Casimir inequalities for a spin-½ Heisenberg strip with five sites and one octagon per cell

Each cell n ∈ ℤ has spins aₙ, bₙ, cₙ, dₙ and fₙ of length ½ (ħ = 1), and

H = Σₙ [aₙ·bₙ + bₙ·cₙ + aₙ·dₙ + fₙ·cₙ₊₁ + cₙ·aₙ₊₁ + dₙ·fₙ].

Bound the ground-state energy per cell, e, in exact rationals by adding angular momenta.

Bounds and percentage ranges are rounded outwards (lower ends down, upper ends up), but a fraction's decimal after ≈ is rounded to the nearest. The gap and percentages come from the printed bounds.

Averaged over n, let x = ⟨aₙ·bₙ + bₙ·cₙ⟩/2, y = ⟨aₙ·dₙ + fₙ·cₙ₊₁⟩/2, z = ⟨cₙ·aₙ₊₁⟩ and u = ⟨dₙ·fₙ⟩, so that e = 2x + 2y + z + u. A block here is two groups of spins, with one coupling inside each and one between them. The pairs in a group of total length A add up to [A(A + 1) − Σs(s + 1)]/2, and groups of lengths A ≥ B have a scalar product in [−B(A + 1), AB]. A block's lowest level, averaged over its images under the lattice's symmetries, is a linear inequality on the means, and a linear program combines these.

Single bonds give x ≥ −3/4, y ≥ −3/4, z ≥ −3/4 and u ≥ −3/4, so e ≥ −3/2 − 3/2 − 3/4 − 3/4 = −9/2 = −4.5.

Blocks of three spins:
- a₁·(b₁ + d₁) ≥ −½×(1 + 1), so x + y ≥ −1 (the last optimum had −3/2).
- c₁·(b₁ + a₂) ≥ −½×(1 + 1), so x + z ≥ −1 (was −3/2).
- d₁·(a₁ + f₁) ≥ −½×(1 + 1), so y + u ≥ −1 (was −3/2).
Then e = (x + y) + (x + z) + (y + u) ≥ −1 − 1 − 1 = −3. An optimal point is x = −1/2, y = −1/2, z = −1/2, u = −1/2.

Blocks of up to four spins:
- b₁·(a₁ + c₁) ≥ −½×(1 + 1), so x ≥ −1/2.
- a₂·(c₁ + b₂ + d₂) ≥ −½×(3/2 + 1), so x + y + z ≥ −5/4 (was −3/2).
Then e = x + (x + y + z) + (y + u) ≥ −1/2 − 5/4 − 1 = −11/4 = −2.75. An optimal point is x = −1/2, y = −1/4, z = −1/2, u = −3/4. Such blocks of five or six gain nothing in x, y, z and u alone.

All two-group blocks of up to six among seven consecutive spins (ordered a₁, b₁, c₁, d₁, f₁, a₂, …), with 18 unknowns, stay at −11/4.

From above, take products of blocks in which two groups at full length are coupled to their least total spin. The projection theorem gives the moments, and a bond between blocks has their product. Periods of 1 and 2 cells were searched.
- Single spins, repeated every two cells: point a₁, c₁, f₁, b₂, d₂ up and b₁, d₁, a₂, c₂, f₂ down. Then x = −1/4, y = −1/4, z = −1/4 and u = −1/4, so e ≤ −3/2 = −1.5.
- Pairs, repeated every two cells: couple a₁ with b₁ to a singlet, so that ⟨a₁·b₁⟩ = −3/4; likewise c₁ with a₂; likewise d₁ with f₁; likewise b₂ with c₂; likewise d₂ with f₂. Then x = (−2×3/4 + 2×0)/4 = −3/8, y = 0, z = (−3/4 + 0)/2 = −3/8 and u = −3/4, so e ≤ −15/8 = −1.875.
- Up to five spins, repeated every two cells: couple a₁ + f₁ (spin 1) with d₁ to total spin ½, pointing up, so that, for example, ⟨a₁·d₁⟩ = −1/2, ⟨aᶻ₁⟩ = 1/3 and ⟨dᶻ₁⟩ = −1/6; likewise a₂ + c₂ with b₂, pointing down; likewise d₂ + c₃ with f₂, pointing up; point b₁ down. Then x = (−2×1/6 − 2×1/2)/4 = −1/3, y = (−2×1/2 − 2×1/9)/4 = −11/36, z = −1/9 and u = −1/2, so e ≤ −17/9 ≈ −1.8889.

Numerically, weighted clusters of 13 spins certify e ≥ −2.474 (0.4 s for the best cluster tried), and a matrix-product state of bond dimension 32 certifies e ≤ −2.398 (1 s). The gap between the rational bounds −11/4 and −17/9 is 0.861, about 36% of |e| ≈ 2.398. By the numerical bounds, the rational lower bound's own error is 32 to 41% of that gap.

The matrix-product state has x = −0.429, y = −0.354, z = −0.306 and u = −0.527 (uncertified). Its excess over −11/4 is the sum of each inequality's slack times its multiplier:

inequality | slack | multiplier | product
x ≥ −1/2 | 0.071 | 1 | 0.071
x + y + z ≥ −5/4 | 0.161 | 1 | 0.161
y + u ≥ −1 | 0.119 | 1 | 0.119

These products, from the rounded means, add up to 0.351.

With coupling J on the u bonds, e = 2x + 2y + z + Ju. The inequalities above give:

J | optimal x, y, z, u | e ≥
0 to 1 | −1/2, −1/2, −1/4, −1/2 | −9/4 − (1/2)J
1 to 4 | −1/2, −1/4, −1/2, −3/4 | −2 − (3/4)J